Bounds on BLiH⁷⁺ (isosceles triangle with apex angle 90°, R = 0.8 bohr) carried over from other molecules

Two electrons move in the continuum around fixed nuclei: B and H are each a distance R from Li, at an angle of 90°, where R = 0.8. In atomic units Ĥ = h₁ + h₂ + 1/r₁₂, with h = −∇²/2 − 5/r_B − 3/r_Li − 1/r_H. Energies omit the nuclear repulsion, 3/0.8 + 15/0.8 + 5/1.1314 ≈ 26.919. The point group is Cs, with B at (0.37, 0, 0), Li at (−0.41, −0.19, 0) and H at (−0.60, 0.58, 0). How well do certified results for other charges and sizes bound the energy E of its lowest singlet and triplet, with no new integral?

Bounds are rounded outwards (lower ones down, upper ones up), with L/κ and its weighted sum rounded down and the cost of missing charge up. Percentages come from the printed numbers.

Let another molecule have the certified lower bound L, and fit on some of these centres when enlarged κ times. Scaling gives κT − ΣZ/r + 1/r₁₂ ≥ L/κ with its charges Z, where T is the kinetic energy. From a library of solved molecules of comparable charge and size, a linear program picks some, with weights w that use no more repulsion than Ĥ has (Σw ≤ 1), and leave a share t = 1 − Σwκ ≥ 0 of T. If charges totalling z are missing once w is rounded down, they and tT are bounded like a hydrogenic atom, which costs z²/t for singlets and 5z²/(8t) for triplets. Then E is at least Σ wL/κ less that cost. Each row names a molecule, its charges and the centres that it is put on, and κ is the first two centres' distance here over that in the molecule (rounded up if irrational).

singlets of diatomics | L | κ | Z at B | Z at Li | Z at H | L/κ | w
LiHe³⁺ (3, 2) on B, Li | −10.109 | 0.8/1.5 = 8/15 | 3 | 2 | 0 | −18.955 | 0.36
BeLi⁵⁺ (4, 3) on B, H | −18.705 | 1.131371/1.25 ≈ 0.9051 | 4 | 0 | 3 | −20.667 | 0.033
CB⁹⁺ (6, 5) on B, Li | −51.191 | 0.8/0.6 = 4/3 | 6 | 5 | 0 | −38.394 | 0.455
NC¹¹⁺ (7, 6) on B, H | −56.939 | 1.131371/1 ≈ 1.13138 | 7 | 0 | 6 | −50.328 | 0.149
weighted sum |  | 37391647/37500000 | 4.985 | 2.995 | 0.993 | −32.4740 | 0.997

With z = 0.015 + 0.005 + 0.007 and t = 108353/37500000, E ≥ −32.4740 − 0.2524 = −32.7264.

singlets of up to three centres | L | κ | Z at B | Z at Li | Z at H | L/κ | w
BeHe₂⁶⁺ (4, 2, 2) on B, Li, H | −20.788 | 0.8/1 = 0.8 | 4 | 2 | 2 | −25.985 | 0.5
BLi⁶⁺ (5, 3) on B, Li | −29.883 | 0.8/0.8 = 1 | 5 | 3 | 0 | −29.883 | 1/3
OC¹²⁺ (8, 6) on B, Li | −84.816 | 0.8/0.5 = 1.6 | 8 | 6 | 0 | −53.010 | 1/6
weighted sum |  | 1 | 5 | 3 | 1 | −31.7885 | 1

No charge is missing, so E ≥ −31.7885. From above, the library's best singlet trial function for this shape, that of BeHeH⁵⁺ (4, 2, 1) on B, Li, H, with κ = 0.8, has T ≤ 13.201, 1/r₁₂ ≤ 2.106 and Σ1/r ≥ 7.149 at B, 2.247 at Li and 1.489 at H, so E ≤ 13.201/0.8² + (2.106 − 5·7.149 − 3·2.247 − 1.489)/0.8 ≤ −31.709.

triplets of diatomics | L | κ | Z at B | Z at Li | Z at H | L/κ | w
LiHe³⁺ (3, 2) on B, Li | −9.062 | 0.8/1.5 = 8/15 | 3 | 2 | 0 | −16.992 | 0.377
Li₂⁴⁺ (3, 3) on B, Li | −12.860 | 0.8/1.25 = 0.64 | 3 | 3 | 0 | −20.094 | 0.125
B₂⁸⁺ (5, 5) on B, H | −34.001 | 1.131371/1 ≈ 1.13138 | 5 | 0 | 5 | −30.053 | 0.149
N₂¹²⁺ (7, 7) on B, H | −65.329 | 1.131371/0.8 ≈ 1.41422 | 7 | 0 | 7 | −46.195 | 0.036
OC¹²⁺ (8, 6) on B, Li | −74.797 | 0.8/0.5 = 1.6 | 8 | 6 | 0 | −46.749 | 0.311
weighted sum |  | 149723131/150000000 | 4.991 | 2.995 | 0.997 | −29.5976 | 0.998

With z = 0.009 + 0.005 + 0.003 and t = 276869/150000000, E ≥ −29.5976 − 0.0979 = −29.6955.

triplets of up to three centres | L | κ | Z at B | Z at Li | Z at H | L/κ | w
BeHeH⁵⁺ (4, 2, 1) on B, Li, H | −16.201 | 0.8/1 = 0.8 | 4 | 2 | 1 | −20.252 | 0.25
BeHe₂⁶⁺ (4, 2, 2) on B, Li, H | −18.225 | 0.8/1 = 0.8 | 4 | 2 | 2 | −22.782 | 0.25
BeLiH⁶⁺ (4, 3, 1) on B, Li, H | −19.928 | 0.8/1 = 0.8 | 4 | 3 | 1 | −24.910 | 0.25
OB¹¹⁺ (8, 5) on B, Li | −66.849 | 0.8/0.5 = 1.6 | 8 | 5 | 0 | −41.781 | 0.25
weighted sum |  | 1 | 5 | 3 | 1 | −27.4313 | 1

No charge is missing, so E ≥ −27.4313. From above, the library's best triplet trial function for this shape, that of LiHeH⁴⁺ (3, 2, 1) on B, Li, H, with κ = 0.64, has T ≤ 7.413, 1/r₁₂ ≤ 0.756 and Σ1/r ≥ 3.883 at B, 2.939 at Li and 1.468 at H, so E ≤ 7.413/0.64² + (0.756 − 5·3.883 − 3·2.939 − 1.468)/0.64 ≤ −27.126.

Solving this system directly shows the losses. In brackets is each bound's distance from the direct upper bound, relative to the ionization energy (the ion's ground energy, from a separate trial function, less this level's upper bound: −17.288 + 31.741 = 14.453 for ¹A′, −17.288 + 27.226 = 9.938 for ³A′):

spin | direct enclosure | direct, without electron repulsion | carried lower bounds | carried upper bound
singlet | [−31.7416891, −31.7416303] | −34.620 (20%) | −32.7264 (6.8%), −31.7885 (0.32%) | −31.709 (0.23%)
triplet | [−27.227126, −27.226914] | −28.496 (13%) | −29.6955 (25%), −27.4313 (2.1%) | −27.126 (1.0%)

The carried bounds alone put the triplet at least 4.2777 above the singlet.